Sturmian bounds for H₅⁴⁺ as a piece of the face-centred cubic lattice

Nuclei 1–5, each of charge 1, are fixed at (0,0,0), (1,0,1), (1,1,2), (2,1,1) and (3,2,1), in units of 2/√2. An electron in ℝ³, at distances r₁, …, r₅ from them, has H = −½Δ − 1/r₁ − … − 1/r₅ in atomic units. We enclose its ground energy E.

Bounds are rounded outwards (lower ones down, upper ones up), and the ratios Mv/v up for E's lower bound and down for its upper one. Gaps and percentages of −E come from the printed bounds.

The point group is C₁, and no two sites are equivalent. The table gives the distances Rᵢⱼ, the potential of the other charges Zⱼ, and ⟨H⟩ (rounded up) in each nucleus's own 1s orbital. Distances, overlaps and matrices are shown rounded, but used unrounded.
site | to 1 | to 2 | to 3 | to 4 | to 5 | Σ Zⱼ/Rᵢⱼ | 1s energy
1 | 0 | 2 | 3.46 | 3.46 | 5.29 | 1.27 | −1.73
2 | 2 | 0 | 2 | 2 | 4 | 1.75 | −2.16
3 | 3.46 | 2 | 0 | 2 | 3.46 | 1.58 | −2.01
4 | 3.46 | 2 | 2 | 0 | 2 | 1.79 | −2.20
5 | 5.29 | 4 | 3.46 | 2 | 0 | 1.23 | −1.69
Site 4 gives E ≤ −2.20, and merging all 5 units of charge gives E ≥ −12.5.

In the inner product of −½Δ + k²/2, k/rᵢ = Σₙ Pᵢₙ/n, where Pᵢₙ projects on the n² Sturmians of shell n about site i (hydrogen orbitals, all with exponent k). So H ≥ −k²/2 exactly when K = Σ ZᵢPᵢₙ/n is at most k (Birman–Schwinger). Past shell N, replacing 1/n by 1/(N+1) raises K and gives a lower bound on E, while replacing it by 0 gives an upper bound. As Σₙ Pᵢₙ = 1, either leaves a finite matrix.

For N = 1, K ≤ 2.5 + ½Σ ZᵢPᵢ₁, and that sum's nonzero eigenvalues are those of Mᵢⱼ = S(Rᵢⱼ)Zⱼ, with the overlap S(R) = (1+kR)e^(−kR). For a positive v, the top one lies between the least and greatest (Mv)ᵢ/vᵢ (Collatz–Wielandt). At k = 3.05, S(2) = 0.016 and the rest are under 0.0005. Here are M and a v:
M | 1 | 2 | 3 | 4 | 5 | v | Mv/v
1 | 1 | 0.016 | <0.001 | <0.001 | <0.001 | 1 | 1.017
2 | 0.016 | 1 | 0.016 | 0.016 | <0.001 | 1 | 1.048
3 | <0.001 | 0.016 | 1 | 0.016 | <0.001 | 1 | 1.033
4 | <0.001 | 0.016 | 0.016 | 1 | 0.016 | 1 | 1.049
5 | <0.001 | <0.001 | <0.001 | 0.016 | 1 | 1 | 1.017
So K ≤ 2.5 + 1.049/2 ≤ 3.05, and E ≥ −4.65125.
For the upper bound, K ≥ Σ ZᵢPᵢ₁. At k = 1.47, S(2) = 0.208, S(3.46) = 0.037, S(4) = 0.019 and S(5.29) = 0.0037. Here are M and a v:
M | 1 | 2 | 3 | 4 | 5 | v | Mv/v
1 | 1 | 0.208 | 0.037 | 0.037 | 0.004 | 3 | 1.557
2 | 0.208 | 1 | 0.208 | 0.208 | 0.019 | 6 | 1.495
3 | 0.037 | 0.208 | 1 | 0.208 | 0.037 | 5 | 1.544
4 | 0.037 | 0.208 | 0.208 | 1 | 0.208 | 6 | 1.504
5 | 0.004 | 0.019 | 0.037 | 0.208 | 1 | 3 | 1.521
So K reaches 1.495 ≥ 1.47, and E ≤ −1.08045.

More shells, with k tuned, give these bounds in interval arithmetic.
N | functions | tail 5/(N+1) | lower | upper | gap/(−E) | time
1 | 5 | 5/2 | −4.56 | −1.11 | 142% | 50 ms
2 | 25 | 5/3 | −2.98 | −1.61 | 57% | 30 ms
3 | 70 | 5/4 | −2.59 | −2.01 | 24% | 40 ms
4 | 150 | 1 | −2.49 | −2.24 | 10% | 70 ms
6 | 455 | 5/7 | −2.444 | −2.399 | 1.9% | 0.3 s
8 | 1020 | 5/9 | −2.436 | −2.417 | 0.78% | 2.0 s
10 | 1925 | 5/11 | −2.4322 | −2.4226 | 0.40% | 5.8 s
From N = 6 to 10 the gap falls like N^−3.0. The upper bound passes site 4's −2.20 by N = 4. An uncertified Ritz calculation in 251 Gaussians gives −2.4287.

A cut only misprices the weight beyond it. Here, uncertified, are the N = 10 trial state's weights ⟨Pᵢₙ⟩ in percent, the Gaussians' ⟨1/rᵢ⟩ = −∂E/∂Zᵢ, and the same derivative of the N = 2 lower bound.
site | n=1 | 2 | 3 | 4 | 5 | 6 | n>6 | ⟨1/rᵢ⟩ | at N=2
1 | 2.1 | 7.9 | 21.6 | 31.2 | 22.0 | 8.1 | 7.1 | 0.385 | 0.759
2 | 30.5 | 32.5 | 23.9 | 9.0 | 1.6 | 0.9 | 1.6 | 0.808 | 1.20
3 | 19.0 | 31.2 | 32.4 | 12.3 | 1.9 | 1.2 | 2.0 | 0.688 | 1.07
4 | 34.0 | 32.2 | 23.0 | 7.3 | 1.4 | 0.7 | 1.4 | 0.841 | 1.19
5 | 1.6 | 6.2 | 18.4 | 29.0 | 24.1 | 11.4 | 9.3 | 0.359 | 0.741
So ⟨−½Δ⟩ ≈ −2.429 + 0.385 + 0.808 + 0.688 + 0.841 + 0.359 ≈ 0.65. Cutting only some sites from 6 shells to 2 drops the lower bound from −2.444 to −2.607 for {5} (6.7% of −E), −2.589 for {1} (6.0%), −2.482 for {3} (1.6%), −2.475 for {2} (1.3%) and −2.471 for {4} (1.1%).

Taking one nucleus away, with the others fixed, releases its repulsion less the rise in E:
removed | N | new E | repulsion lost | net energy released
1 | 10 | [−2.0840, −2.0776] | [1.2663, 1.2664] | [0.911, 0.928]
2 | 8 | [−1.838, −1.820] | 1.75 | [1.137, 1.166]
3 | 10 | [−1.8744, −1.8650] | [1.5773, 1.5774] | [1.010, 1.030]
4 | 8 | [−1.817, −1.797] | [1.7886, 1.7887] | [1.153, 1.184]
5 | 11 | [−2.1055, −2.1008] | [1.2276, 1.2277] | [0.896, 0.911]
These bounds don't decide whether losing 2 or 4 releases most.